IMS localization for one electron and a row of nuclei

(a) One electron has H = −∇² − Σ2Zᵢ/rᵢ in Rydberg units, with fixed charges Z = (3, 3, 1) on a line at x = (0, 9/2, 9). Enclose its lowest energy E₀, without the nuclei's repulsion.
(b) As in (a), with x = (0, 9, 18).
(c) As in (a), with x = (0, 15, 30).

Bounds are rounded outwards (lower ones down, upper ones up), and each ramp's cost is rounded up. Percentage gaps come from the rounded numbers as printed.

(a) Sharing the kinetic energy in proportion to the charges gives the united atom's energy. The united atom gives E₀ ≥ −(3 + 3 + 1)² = −49. To use the distances, write H = ΣJHJ − Σ|∇J|² for cut-offs J on overlapping slabs, with ΣJ² = 1. A cosine ramp of width w costs π²/(4w²) < 5/(2w²), and a slab pays for its narrower ramp. With the kinetic energy a slab's own nucleus gives at least −Z², and each other one at least −2Z over its distance from the slab.

With the ramps on [3/2, 3] and [11/2, 7], the slabs give
  around x = 0: −9 − 4 − 1/3 − 10/9 = −130/9 > −14.5
  around x = 9/2: −9 − 4 − 1 − 10/9 = −136/9 > −15.2
  around x = 9: −1 − 12/11 − 6 − 10/9 = −911/99 > −9.3
and E₀ is at least the least of these.

The 1s state of charge Z has ⟨1/r⟩ = 1/R − (1/R + Z)e^(−2ZR) about a point at distance R. The 1s state at x = 9/2 gives E₀ ≤ −9 − 4/3 + 58e^(−27)/3 − 4/9 + 58e^(−27)/9 < −10.7.

So −15.2 ≤ E₀ ≤ −10.7, a gap of 42% of the upper bound's size.

(b) The united atom gives E₀ ≥ −(3 + 3 + 1)² = −49.

With the ramps on [3, 6] and [10, 13], the slabs give
  around x = 0: −9 − 2 − 1/6 − 5/18 = −103/9 > −11.45
  around x = 9: −9 − 2 − 2/5 − 5/18 = −1051/90 > −11.68
  around x = 18: −1 − 3/5 − 6 − 5/18 = −709/90 > −7.88
and E₀ is at least the least of these.

The 1s state at x = 9 gives E₀ ≤ −9 − 2/3 + 56e^(−54)/3 − 2/9 + 56e^(−54)/9 < −9.88.

So −11.68 ≤ E₀ ≤ −9.88, a gap of 18% of the upper bound's size.

(c) The united atom gives E₀ ≥ −(3 + 3 + 1)² = −49.

With the ramps on [6, 10] and [16, 20], the slabs give
  around x = 0: −9 − 6/5 − 1/10 − 5/32 = −1673/160 > −10.46
  around x = 15: −9 − 1 − 1/5 − 5/32 = −1657/160 > −10.36
  around x = 30: −1 − 3/8 − 6 − 5/32 = −241/32 > −7.54
and E₀ is at least the least of these.

The 1s state at x = 15 gives E₀ ≤ −9 − 2/5 + 92e^(−90)/5 − 2/15 + 92e^(−90)/15 < −9.53.

So −10.46 ≤ E₀ ≤ −9.53, a gap of 9.8% of the upper bound's size.